A sum of squares for the transverse-field Ising model on an infinite comb

Each site has a spin ½ with Pauli matrices X, Y, Z, and a string is a product of these. H is the sum of h over all shifts of the site numbers by multiples of 2. Enclose the ground-state energy per cell, e₀, for
  (a) h = −Z₁Z₂ − 2Z₁Z₃ − 4X₁ − X₂
  (b) h = −3Z₁Z₂ + Z₁Z₃ − X₁ − X₂
  (c) h = 2Z₁Z₂ + 2Z₁Z₃ − X₁ − X₂

Bounds are rounded outwards (lower ones down, upper ones up). Unless stated otherwise, percentages come from the rounded numbers as printed.

(a) Giving each term its own lowest eigenvalue, e₀ ≥ −8. The aim is to write the energy as a constant plus squares A†A, whose means cannot be negative. H is unchanged by shifts. Average the ground state over them, and write ≃ between operators that then have equal means. In A†A, two strings with real coefficients leave a cross term only if they commute, and a relative factor i reverses that. Take
  A₁ = Z₁Z₃ − 2Z₃Z₅ + 2iZ₃Y₅
    A₁†A₁ = 9 − 4Z₁Z₅ − 8X₅ ≃ 9 − 4Z₁Z₅ − 8X₁
  A₂ = 9 − 2Z₁Z₃ − 2Z₃Z₄ − 2Z₃Z₅ − 7X₃
    A₂² = 142 − 36Z₁Z₃ − 36Z₃Z₄ − 36Z₃Z₅ − 126X₃ + 8Z₁Z₄ + 8Z₁Z₅ + 8Z₄Z₅ ≃ 142 − 72Z₁Z₃ − 36Z₁Z₂ − 126X₁ + 8Z₁Z₄ + 8Z₁Z₅ + 8Z₂Z₃
  A₃ = 10 − 9X₄ − 2Z₁Z₄ − 2Z₄Z₅
    A₃² = 189 − 180X₄ − 40Z₁Z₄ − 40Z₄Z₅ + 8Z₁Z₅ ≃ 189 − 180X₂ − 40Z₁Z₄ − 40Z₂Z₃ + 8Z₁Z₅
Let W = 11A₁†A₁ + 5A₂² + A₃², and compare it with the energy term by term:
operator | coefficient in W | in 180h
Z₁Z₂ | 5·(−36) = −180 | −180
Z₁Z₃ | 5·(−72) = −360 | −360
X₁ | 11·(−8) + 5·(−126) = −718 | −720
X₂ | −180 | −180
Z₁Z₅ | 11·(−4) + 5·8 + 8 = 4 | 0
Z₁Z₄ | 5·8 − 40 = 0 | 0
Z₂Z₃ | 5·8 − 40 = 0 | 0
1 | 11·9 + 5·142 + 189 = 998 | 0
So 180h ≃ W − 998 − 2X₁ − 4Z₁Z₅. As ⟨W⟩ ≥ 0 and no string's mean exceeds 1 in size, e₀ ≥ (−998 − 2 − 4)/180 = −251/45 ≥ −5.5778.

For an upper bound, start from the state with X₁ = X₂ = X₃ = X₄ = 1, repeated every four sites. With c = cos θ and s = sin θ, U = exp(iθG/2) has U†PU = cP + i·sPG if P anticommutes with G. Apply U, with all its repeats, in turn for
  G = Z₃Y₅, c₁ = 24/25, s₁ = 7/25
  G = Z₁Y₃, c₂ = 40/41, s₂ = 9/41
  G = Z₁Y₂, c₃ = 40/41, s₃ = 9/41
Only products of the fixed strings have nonzero means in the starting state, so ⟨Z₁Z₂⟩ = s₃ = 9/41, ⟨Z₁Z₃⟩ = c₁s₂ = 216/1025, ⟨X₁⟩ = c₁c₂c₃ = 1536/1681, ⟨X₂⟩ = c₃ = 40/41, ⟨Z₃Z₄⟩ = 0, ⟨Z₃Z₅⟩ = s₁c₂ = 56/205, ⟨X₃⟩ = c₁c₂ = 192/205, ⟨X₄⟩ = 1. The terms of h and of its shift by 2 give e₀ ≤ [−9/41 − 2·(216/1025) − 4·(1536/1681) − 40/41 − 2·(56/205) − 4·(192/205) − 1]/2 ≤ −5.2821.

Hence −5.5778 ≤ e₀ ≤ −5.2821, a gap of 5.6% of the trial energy's depth below the spectrum's mean (at 0). A ring of 12 sites gives −5.374 (uncertified). Of the unrounded lower bound's slack in that ring, in shares rounded to add up, the squares in turn hold 37%, 35%, 18%, and the leftover terms 10%.

(b) Term by term, e₀ ≥ −6. Average as before. Take
  A₁ = 2 − 6X₁ − iZ₁Y₂ + 5iY₁Z₃
    A₁†A₁ = 66 − 24X₁ + 12Y₁Y₂ + 60Z₁Z₃
  A₂ = 9 − 10Z₁Z₂ − 2X₁ + 3iZ₁Y₂
    A₂†A₂ = 194 − 180Z₁Z₂ − 36X₁ − 60X₂ − 12Y₁Y₂
Let W = A₁†A₁ + A₂†A₂:
operator | in W | in 60h
Z₁Z₂ | −180 | −180
Z₁Z₃ | 60 | 60
X₁ | −24 − 36 = −60 | −60
X₂ | −60 | −60
Y₁Y₂ | 12 − 12 = 0 | 0
1 | 66 + 194 = 260 | 0
So 60h ≃ W − 260. As ⟨W⟩ ≥ 0, e₀ ≥ −13/3 ≥ −4.3334.

For an upper bound, start from the uniform mixture with Z₁Z₂ = 1, Z₁Z₃ = −1, repeated every two sites. Apply U, with all its repeats, in turn for
  G = Z₁Y₂, c₁ = 24/25, s₁ = −7/25
  G = Y₁Z₂, c₂ = 40/41, s₂ = −9/41
Then ⟨Z₁Z₂⟩ = c₁c₂ = 192/205, ⟨Z₁Z₃⟩ = −c₂² = −1600/1681, ⟨X₁⟩ = −c₁s₂ = 216/1025, ⟨X₂⟩ = −s₁c₂ = 56/205. This gives ⟨h⟩ = −3·(192/205) − 1600/1681 − 216/1025 − 56/205 ≤ −4.2454.

Hence −4.3334 ≤ e₀ ≤ −4.2454, a gap of 2.1% of the trial energy's depth below the spectrum's mean (at 0). A ring of 12 sites gives −4.274. The squares hold 85%, 15%.

(c) Term by term, e₀ ≥ −6. Average as before. Take
  A₁ = 5 + 6Z₁Z₂ − 3iZ₁Y₂ − 2iY₁Z₃
    A₁†A₁ = 74 + 60Z₁Z₂ − 36X₂ − 24X₁Z₂Z₃
  A₂ = 6 + 6Z₁Z₃ − 3X₁ + 2iY₁Z₂
    A₂†A₂ = 85 + 72Z₁Z₃ − 36X₁ + 24X₁Z₂Z₃ + 12Z₁Z₂
Let W = A₁†A₁ + A₂†A₂:
operator | in W | in 36h
Z₁Z₂ | 60 + 12 = 72 | 72
Z₁Z₃ | 72 | 72
X₁ | −36 | −36
X₂ | −36 | −36
X₁Z₂Z₃ | −24 + 24 = 0 | 0
1 | 74 + 85 = 159 | 0
So 36h ≃ W − 159. Thus e₀ ≥ −53/12 ≥ −4.4167.

For an upper bound, start from the uniform mixture with Z₁Z₂ = Z₁Z₃ = −1, repeated every two sites. Apply U, with all its repeats, in turn for
  G = Z₁Y₂, c₁ = 15/17, s₁ = 8/17
  G = Y₁Z₂, c₂ = 40/41, s₂ = 9/41
Then ⟨Z₁Z₂⟩ = −c₁c₂ = −600/697, ⟨Z₁Z₃⟩ = −c₂² = −1600/1681, ⟨X₁⟩ = c₁s₂ = 135/697, ⟨X₂⟩ = s₁c₂ = 320/697. This gives ⟨h⟩ = 2·(−600/697) + 2·(−1600/1681) − 135/697 − 320/697 ≤ −4.2780.

Hence −4.4167 ≤ e₀ ≤ −4.2780, a gap of 3.2% of the trial energy's depth below the spectrum's mean (at 0). A ring of 12 sites gives −4.325. The squares hold 47%, 53%.